Stretching zero-point energy of OCP⁻

Consider the 2 bonds of OCP⁻, leaving out all other motion: 1 is C–O (1.200 Å, a = 2.33 Å⁻¹); 2 is C–P (1.617 Å, a = 1.87 Å⁻¹). With Δrᵢ a bond's extension and aᵢ its Morse parameter, let xᵢ = aᵢΔrᵢ ∈ ℝ, pᵢ = −i∂/∂xᵢ and yᵢ = 1 − exp(−xᵢ). Wilson's kinetic matrix and B3LYP/def2-TZVPPD force constants, rounded and without couplings under 0.4%, give symmetric matrices g and f. In cm⁻¹, H = p·gp + y·fy, with

p·gp = 13.35p₁² + 6.816p₂² − 12.24p₁p₂,
y·fy = 57770y₁² + 46810y₂² + 11900y₁y₂.

Bound its lowest eigenvalue E. All claims are about this model, not about experiment.

Bounds, including any figure marked "at least" or "at most", are rounded outwards (lower ones down, upper ones up); within lower bounds, ε and d·η/2 are rounded up, and the bonds' energies down, while the full N is shrunk slightly. The percentages below come from the printed numbers.

Uncoupled, each bond would be a Morse oscillator with energy √(gᵢᵢfᵢᵢ) − gᵢᵢ/4, in all 874.859 + 563.147 = 1438.006. Since |2gᵢⱼpᵢpⱼ| ≤ ε(gᵢᵢpᵢ² + gⱼⱼpⱼ²) for ε = |gᵢⱼ|/√(gᵢᵢgⱼⱼ), and likewise for f, paying for the cross terms leaves the shares (0.358, 0.358) of the gᵢᵢ and (0.885, 0.885) of the fᵢᵢ. So E ≥ 493.12 + 317.33 = 810.45, and with one quantum in bond 2 the next level is at least 1441.45.

Completing a square with any vector field F(x) gives p·gp ≥ div F − F·g⁻¹F. Take F = N(y − η) for a matrix N with diagonal d, so that div F = Σdᵢ(1 − yᵢ), and put η = f⁻¹d/2. What remains is a quadratic form, and

E ≥ tr N − d·η/2 whenever f − Nᵀg⁻¹N ⪰ 0.

For N = diag(594, 325.7) that matrix has the pivots 12900, 25.5, and E ≥ 919.7 − 1.91. The choice N = √(gf) makes the matrix vanish. Its trace is half the sum of the harmonic frequencies 820.4, 1843.0, which before their rounding is at least 1331.71. It has d = (835.63, 496.09) and η = (0.00678, 0.00444), whose unrounded values give d·η/2 ≤ 3.94. A rounded version that passes the test exactly is N = [835.62, −155.47; −235.03, 496.08], which gives 1327.76.

From above, take the product of exp(−bᵢ(1 − mᵢ)xᵢ + bᵢyᵢ), with b = (65.78, 82.87) and means ⟨y⟩ = m = (0.00707, 0.00513). Its energy is 716.95 (kinetic) + 716.99 (variances) + 4.55 (m·fm). Ritz's method multiplies it by polynomials in y. Each distance below is to the best opposite bound, 1328.073 or 1328.087, relative to the anharmonic correction 3.94.

method | bound | distance | time
N diagonal | ≥ 917.79 | 10400% | 20 ms
N full (4 entries) | ≥ 1327.77 | 8.0% | 1 ms
degree 0 (1 function) | ≤ 1438.5 | 2800% | 10 ms
degree 2 (6 functions) | ≤ 1338.4 | 262% | 10 ms
degree 4 (15 functions) | ≤ 1329.3 | 31% | 10 ms
degree 6 (28 functions) | ≤ 1328.24 | 4.2% | 10 ms
degree 8 (45 functions) | ≤ 1328.104 | 0.79% | 10 ms
degree 12 (91 functions) | ≤ 1328.087 | 0.36% | 10 ms

Temple's inequality, with the variance 1.471 at degree 12 and the next level's bound 1441.45, gives E ≥ 1328.073. That beats the full N. So 1328.073 ≤ E ≤ 1328.087 for OCP⁻, and the uncoupled value is too high by at least 100.

Relative to the diagonal, bonds 1 and 2 are coupled by −0.642 in g and 0.114 in f, and their y's have correlation −0.401 in the Ritz state. Ignoring it costs at most 420 from below (N diagonal) and at most 120 from above (a product).

Gaps and ratios use the printed bounds unless stated. Intermediate decimals and uncertified values are each rounded from full precision. The final lower bound is from Temple's inequality. The rounded N that is printed proves less.